The first gap of a non-separable two-dimensional optical lattice, without searching the zone

An atom in the infinite continuum has H = −(∂x² + 1.5∂y²) + V, of period 2π in each coordinate, with

V = −C₁ − 0.8 C₂ + 0.3 C₃ − 0.2 C₄
C₁ = cos x
C₂ = cos y
C₃ = cos x cos y
C₄ = cos x cos 2y

All quantities are dimensionless, and Eₙ(k) is the nth Bloch level. Bound Δ = min E₂(k) − max E₁(k).

Bounds are rounded outwards (lower ones down, upper ones up). Percentages and bounds on Δ come from the printed numbers.

First compare with separable potentials. For factors in [−1, 1], a product falls short of 1 by at most the sum of their shortfalls, and is at most the mean of their squares. Both bounds are exact at the origin:

−1 + cos x + cos y ≤ C₃ ≤ 1/2 + (1/4) cos 2x + (1/4) cos 2y
−1 + cos x + cos 2y ≤ C₄ ≤ 1/2 + (1/4) cos 2x + (1/4) cos 4y
V ≥ V₋ = −0.4 − 0.7 cos x − 0.05 cos 2x − 0.5 cos y − 0.05 cos 4y
V ≤ V₊ = 0.35 − 1.2 cos x + 0.075 cos 2x − 0.8 cos y − 0.125 cos 2y

Their bands are sums of one-dimensional bands, whose edges are periodic or antiperiodic levels. Leaving out the constants:

axis | V₋: band 1 starts above | V₋: band 2 starts above | V₊: band 1 ends below
x | −0.215 | 0.536 | −0.467
y | −0.080 | 0.602 | −0.088

So E₁ ≤ 0.35 − 0.467 − 0.088 = −0.205 and, exciting along y, E₂ ≥ −0.4 − 0.215 + 0.602 = −0.013. That proves Δ ≥ 0.192.

Next put walls at x, y = ±π. Every Bloch state is allowed by free (Neumann) walls, and every state within hard (Dirichlet) walls obeys any Bloch condition. So at all k, E₂ is at least the second free level N₂, and E₁ at most the first hard level D₁. The box's states separate by parity. Term by term V ≥ −(1×1 + 0.8×1 + 0.3×1 + 0.2×1) = −2.3, and subdividing the cell proves V ≥ v = −1.71.

The factor cosⁿ(x/2) vanishes on the walls, and has ⟨−∂x²⟩ = n²/(8n − 4) and ⟨cos hx⟩ = n!²/[(n − h)!(n + h)!]. The product with n = 2 and 1 has kinetic energy 1/3 + 3/8, and ⟨C₁⟩ = 2/3, ⟨C₂⟩ = 1/2, ⟨C₃⟩ = 1/3 and ⟨C₄⟩ = 0. So D₁ ≤ −0.258, which with the bound from V₋ gives Δ ≥ 0.245.

N₂ is the least of the second all-even free level and the other parities' lowest ones. To see how one is bounded, take the lowest that is odd only in y.

function | kinetic energy t | mean square
f₁ = sin(y/2) | 0.375 | 1/2
f₂ = cos x sin(y/2) | 1.375 | 1/4
f₃ = sin(3y/2) | 3.375 | 1/2
f₄ = cos 2x sin(y/2) | 4.375 | 1/4
f₅ = cos x sin(3y/2) | 4.375 | 1/4
f₆ = cos 2x sin(3y/2) | 7.375 | 1/4
f₇ = sin(5y/2) | 9.375 | 1/2
f₈ = cos x sin(5y/2) | 10.375 | 1/4
f₉ = cos 2x sin(5y/2) | 13.375 | 1/4

C₁f₁ = f₂
C₂f₁ = −(1/2) f₁ + (1/2) f₃
C₃f₁ = −(1/2) f₂ + (1/2) f₅
C₄f₁ = −(1/2) f₅ + (1/2) f₈
Vf₁ = 0.4 f₁ − 1.15 f₂ − 0.4 f₃ + 0.25 f₅ − 0.1 f₈
C₁f₂ = (1/2) f₁ + (1/2) f₄
C₂f₂ = −(1/2) f₂ + (1/2) f₅
C₃f₂ = −(1/4) f₁ + (1/4) f₃ − (1/4) f₄ + (1/4) f₆
C₄f₂ = −(1/4) f₃ − (1/4) f₆ + (1/4) f₇ + (1/4) f₉
Vf₂ = −0.575 f₁ + 0.4 f₂ + 0.125 f₃ − 0.575 f₄ − 0.4 f₅ + 0.125 f₆ − 0.05 f₇ − 0.05 f₉

Orthogonal to f₁ and f₂, H ≥ t + v ≥ 3.375 − 1.71 = 1.665. So E = 0.23 is a lower bound if the Schur complement of H − E on f₁ and f₂ is nonnegative. Each other function lowers that by at most the product of its couplings over t + v − E, which leaves 1/2 × [[a, b], [b, c]], with
a = 0.545 − 0.16/1.435 − 0.03125/2.435 − 0.005/8.435 ≥ 0.42
c = 0.7725 − 0.015625/1.435 − 0.2453125/2.435 − 0.0078125/5.435 − 0.0025/7.435 − 0.00125/11.435 ≥ 0.658
|b| = |−0.575 + 0.05/1.435 + 0.05/2.435| ≤ 0.52
As a > 0 and ac ≥ b², this level is at least 0.23. That is above the −0.013 from V₋.

In large bases of sines and cosines, Ritz's method and a Schur complement, with V ≥ −1.71 on the omitted functions, give:

walls | first function | its energy | lowest level | second level
free | 1 | 0 | [−0.508, −0.507] | [1.021, 1.022]
free | sin(y/2) | 0.775 | [0.27705, 0.27706] | –
free | sin(x/2) | 0.75 | [0.378, 0.379] | –
free | sin(x/2) sin(y/2) | 1.6 | [1.314, 1.315] | –
hard | cos(x/2) cos(y/2) | −0.2 | [−0.31465, −0.31464] | –

So N₂ ≥ 0.27705, from the sin(y/2) level, D₁ ≤ −0.31464, and Δ ≥ 0.59169. Conversely, E₂ ≤ 0.27706 at k = (0, 1/2) and E₁ ≥ −0.31465 at (1/2, 1/2), so Δ ≤ 0.59171. Reflected in the walls, a box's states are Bloch states, and here the walls lose nothing within the precision. Smaller bases, with at least one function for each level, fall short of that upper bound on Δ as follows.

kinetic energy up to | free functions | N₂ ≥ | D₁ ≤ | Δ ≥ | relative shortfall | time
1 | 5 | −0.79 | −0.19 | −0.60 | 201% | 16 ms
2.5 | 10 | 0.23 | −0.19 | 0.42 | 29% | 82 ms
5 | 17 | 0.2768 | −0.3112 | 0.5880 | 0.63% | 18 ms
10 | 33 | 0.27695 | −0.31439 | 0.59134 | 0.063% | 87 ms
20 | 60 | 0.27705 | −0.31464 | 0.59169 | 0.0034% | 0.1 s

Moving one pair of walls to 0 and 2π gives N₂ ≥ −0.47 and D₁ ≤ 0.492 for x; N₂ ≥ −0.357 and D₁ ≤ 0.304 for y. Each of these fails to separate the bands.